Order of two Bloch levels at Γ in a tetragonal lattice with space group P4₂bc

A particle in the infinite continuum has H = −∇² + V, with

V = 2.5 C₁ + 2.5 C₂ − 2.5 C₃
C₁ = sin 2x sin y − sin x sin 2y
C₂ = cos 2x sin z − cos 2y sin z
C₃ = sin 2x sin y cos z + sin x sin 2y cos z

The coordinates are the phases bᵢ·r of the cell's reciprocal basis, so ∇² = ∂x² + ∂y² + 1.5∂z², with energies in units of ħ²b₁²/2m. Reciprocal vectors G = (h, j, l) have integer entries, and |G|² = h² + j² + 1.5l².

At Bloch vector k = (0, 0, 0), sector A is even under (x, y, z) → (−y + π, −x + π, z + π), and odd under (−x + π, y + π, z). Sector B is odd under (−y + π, −x + π, z + π) and (−x + π, y + π, z). Bound their lowest levels, E_A and E_B, and Δ = E_B − E_A.

Bounds are rounded outwards (lower ones down, upper ones up). Percentages and bounds on Δ come from the printed numbers.

Term by term V ≥ −(2.5×2 + 2.5×2 + 2.5×2) = −15, and subdividing the cell proves V ≥ v = −6.57.

Sector A has symmetrized waves of kinetic energy 1, 2, 2.5, …, of which 16 are needed.

function | kinetic energy t | mean square
f₁ = cos x − cos y | 1 | 1
f₂ = sin x sin y | 2 | 1/4
f₃ = cos x cos z + cos y cos z | 2.5 | 1/2
f₄ = cos x sin z + cos y sin z | 2.5 | 1/2
f₅ = cos 2x cos y − cos x cos 2y | 5 | 1/2
f₆ = cos 2x cos y cos z + cos x cos 2y cos z | 6.5 | 1/4
f₇ = cos 2x cos y sin z + cos x cos 2y sin z | 6.5 | 1/4
f₈ = sin 2x sin 2y | 8 | 1/4
f₉ = cos 3x − cos 3y | 9 | 1
f₁₀ = sin 3x sin y + sin x sin 3y | 10 | 1/2
f₁₁ = cos 3x cos z + cos 3y cos z | 10.5 | 1/2
f₁₂ = cos 3x sin z + cos 3y sin z | 10.5 | 1/2
f₁₃ = sin 3x sin y cos z − sin x sin 3y cos z | 11.5 | 1/4
f₁₄ = sin 3x sin y sin z − sin x sin 3y sin z | 11.5 | 1/4
f₁₅ = cos 3x cos 2y − cos 2x cos 3y | 13 | 1/2
f₁₆ = cos 3x cos 2y cos z + cos 2x cos 3y cos z | 14.5 | 1/4

C₁f₁ = f₂ − f₈ + (1/2) f₁₀
C₂f₁ = (1/2) f₄ − f₇ + (1/2) f₁₂
C₃f₁ = (1/2) f₁₃
Vf₁ = 2.5 f₂ + 1.25 f₄ − 2.5 f₇ − 2.5 f₈ + 1.25 f₁₀ + 1.25 f₁₂ − 1.25 f₁₃
C₁f₂ = (1/4) f₁ + (1/4) f₅ − (1/4) f₉ + (1/4) f₁₅
C₂f₂ = (1/2) f₁₄
C₃f₂ = (1/4) f₃ − (1/4) f₆ − (1/4) f₁₁ + (1/4) f₁₆
Vf₂ = 0.625 f₁ − 0.625 f₃ + 0.625 f₅ + 0.625 f₆ − 0.625 f₉ + 0.625 f₁₁ + 1.25 f₁₄ + 0.625 f₁₅ − 0.625 f₁₆

So f₁ has energy θ = 1, and squared couplings (after normalization) w₂ = 2.5²/4 = 1.5625, w₄ = 1.25²/2 = 0.78125, w₇ = 2.5²/4 = 1.5625, w₈ = 2.5²/4 = 1.5625, w₁₀ = 1.25²/2 = 0.78125, w₁₂ = 1.25²/2 = 0.78125 and w₁₃ = 1.25²/4 = 0.390625. Orthogonal to f₁ and f₂, H ≥ t + v ≥ 2.5 − 6.57 = −4.07. So E = −4.3 is a lower bound if the Schur complement of H − E on f₁ and f₂ is nonnegative. Each other function lowers that by at most the product of its couplings over t + v − E, which leaves [[a, b], [b, c]], with
a = 5.3 − 0.78125/0.23 − 1.5625/4.23 − 1.5625/5.73 − 0.78125/7.73 − 0.78125/8.23 − 0.390625/9.23 ≥ 1.022
c = 1.575 − 0.1953125/0.23 − 0.1953125/2.73 − (25/256)/4.23 − 0.390625/6.73 − 0.1953125/8.23 − 0.390625/9.23 − 0.1953125/10.73 − (25/256)/12.23 ≥ 0.48
b = 0.625
As a > 0 and ac ≥ b², E_A ≥ −4.3. From above, f₁ + u f₂ has energy (1 + 1.25 u + 0.5 u²)/(1 + 0.25 u²), and u = −1.4 gives E_A ≤ 0.16.

Sector B starts at t = 1, 2.5, 2.5, …, of which 17 are needed.

function | t | mean square
g₁ = cos x + cos y | 1 | 1
g₂ = cos x sin z − cos y sin z | 2.5 | 1/2
g₃ = sin x sin y cos z | 3.5 | 1/8
g₄ = sin x sin y sin z | 3.5 | 1/8
g₅ = cos 2x cos y + cos x cos 2y | 5 | 1/2
g₆ = cos 2x cos y sin z − cos x cos 2y sin z | 6.5 | 1/4
g₇ = cos x cos 2z + cos y cos 2z | 7 | 1/2
g₈ = cos 3x + cos 3y | 9 | 1
g₉ = sin 2x sin 2y cos z | 9.5 | 1/8
g₁₀ = sin 2x sin 2y sin z | 9.5 | 1/8
g₁₁ = sin 3x sin y − sin x sin 3y | 10 | 1/2
g₁₂ = cos 3x sin z − cos 3y sin z | 10.5 | 1/2
g₁₃ = cos 2x cos y cos 2z + cos x cos 2y cos 2z | 11 | 1/4
g₁₄ = sin 3x sin y cos z + sin x sin 3y cos z | 11.5 | 1/4
g₁₅ = sin 3x sin y sin z + sin x sin 3y sin z | 11.5 | 1/4
g₁₆ = cos 3x cos 2z + cos 3y cos 2z | 15 | 1/2
g₁₇ = sin 3x sin y sin 2z − sin x sin 3y sin 2z | 16 | 1/4

C₁g₁ = (1/2) g₁₁
C₂g₁ = (1/2) g₂ + g₆ + (1/2) g₁₂
C₃g₁ = g₃ + g₉ + (1/2) g₁₄
Vg₁ = 1.25 g₂ − 2.5 g₃ + 2.5 g₆ − 2.5 g₉ + 1.25 g₁₁ + 1.25 g₁₂ − 1.25 g₁₄
C₁g₂ = g₄ − g₁₀ + (1/2) g₁₅
C₂g₂ = (1/4) g₁ − (1/2) g₅ − (1/4) g₇ + (1/4) g₈ + (1/2) g₁₃ − (1/4) g₁₆
C₃g₂ = (1/4) g₁₇
Vg₂ = 0.625 g₁ + 2.5 g₄ − 1.25 g₅ − 0.625 g₇ + 0.625 g₈ − 2.5 g₁₀ + 1.25 g₁₃ + 1.25 g₁₅ − 0.625 g₁₆ − 0.625 g₁₇

Here θ = 1, and w₂ = 1.25²/2 = 0.78125, w₃ = 2.5²/8 = 0.78125, w₆ = 2.5²/4 = 1.5625, w₉ = 2.5²/8 = 0.78125, w₁₁ = 1.25²/2 = 0.78125, w₁₂ = 1.25²/2 = 0.78125 and w₁₄ = 1.25²/4 = 0.390625. Keeping g₁ and g₂, with E = −4.08 below 2.5 − 6.57:
a = 5.08 − 0.78125/1.01 − 1.5625/4.01 − 0.78125/7.01 − 0.78125/7.51 − 0.78125/8.01 − 0.390625/9.01 ≥ 3.56
c = 3.29 − 0.78125/1.01 − 0.78125/2.51 − 0.1953125/4.51 − 0.390625/6.51 − 0.78125/7.01 − 0.390625/8.51 − 0.390625/9.01 − 0.1953125/12.51 − (25/256)/13.51 ≥ 1.878
b = 0.625
As a > 0 and ac ≥ b², E_B ≥ −4.08. From above, g₁ + u g₂ has energy (1 + 1.25 u + 1.25 u²)/(1 + 0.5 u²), and u = −0.65 gives E_B ≤ 0.60.

So far −4.24 ≤ Δ ≤ 4.9, which leaves the order open. Now let P project on a sector's n functions of least kinetic energy, listed above or not. Ritz's upper bound ignores the rest. Schur's lower bound keeps the couplings to them, but lowers V to −6.57 among them. Aronszajn's lowers W = V + 6.57 ≥ 0 to WP(PWP)⁻¹PW, and also bounds the second level, which Temple's inequality needs.

sector | n | Ritz (upper) | Schur | Aronszajn | Temple | (upper − best lower)/splitting | time
A | 1 | 1.00 | −4.94 | −4.62 | no bound | 1452% | 6 ms
A | 4 | −0.14 | −2.42 | −2.00 | no bound | 481% | 7 ms
A | 9 | −0.48 | −1.41 | −1.25 | −7.17 | 199% | 10 ms
A | 20 | −0.875 | −0.935 | −0.930 | −1.233 | 14% | 10 ms
A | 44 | −0.9063 | −0.9154 | −0.9149 | −0.9982 | 2.2% | 19 ms
A | 97 | −0.91331 | −0.91343 | −0.91343 | −0.91535 | 0.031% | 46 ms
A | 215 | −0.91341135 | −0.91341218 | −0.91341218 | −0.91343550 | 0.00021% | 0.2 s
B | 1 | 1.00 | −4.28 | −4.11 | no bound | 1320% | 7 ms
B | 3 | 0.60 | −3.60 | −3.20 | no bound | 982% | 6 ms
B | 8 | −0.12 | −1.10 | −0.87 | −37.71 | 194% | 8 ms
B | 18 | −0.40 | −0.63 | −0.60 | −1.77 | 52% | 11 ms
B | 40 | −0.517 | −0.530 | −0.529 | −0.666 | 3.1% | 16 ms
B | 90 | −0.52598 | −0.52643 | −0.52641 | −0.53530 | 0.11% | 42 ms
B | 199 | −0.5263556 | −0.5263574 | −0.5263573 | −0.5264198 | 0.00044% | 0.2 s

Hence 0.38705405 ≤ Δ ≤ 0.38705658, and A is lower. Among all the levels at this k (uncertified), E_A is band 4 and E_B is band 5.

First-order perturbation theory gives Δ = 0, missing the splitting. Second order gives 1 − 1.5625/1 − 0.78125/1.5 − 1.5625/5.5 − 1.5625/7 − 0.78125/9 − 0.78125/9.5 − 0.390625/10.5 ≈ −1.797 for A, which is provably too low, by about 228% of |Δ|. For B it gives 1 − 0.78125/1.5 − 0.78125/2.5 − 1.5625/5.5 − 0.78125/8.5 − 0.78125/9 − 0.78125/9.5 − 0.390625/10.5 ≈ −0.416, which is provably too high, by about 29% of |Δ|.

Against E_B ≈ −0.526, at n = 8 the Ritz value, −0.126, is 0.400 too high and the Schur bound, −1.093, is 0.567 too low. The omitted part of the state has mean kinetic energy 11 and mean potential −1.0 (uncertified), where the bound assumes −6.57. Giving every omitted function the least of their kinetic energies, 7, makes the Schur bound −2.052, which multiplies its error by 2.7. Using the floor −15 instead makes the Schur bound −8.147, which multiplies its error by 13.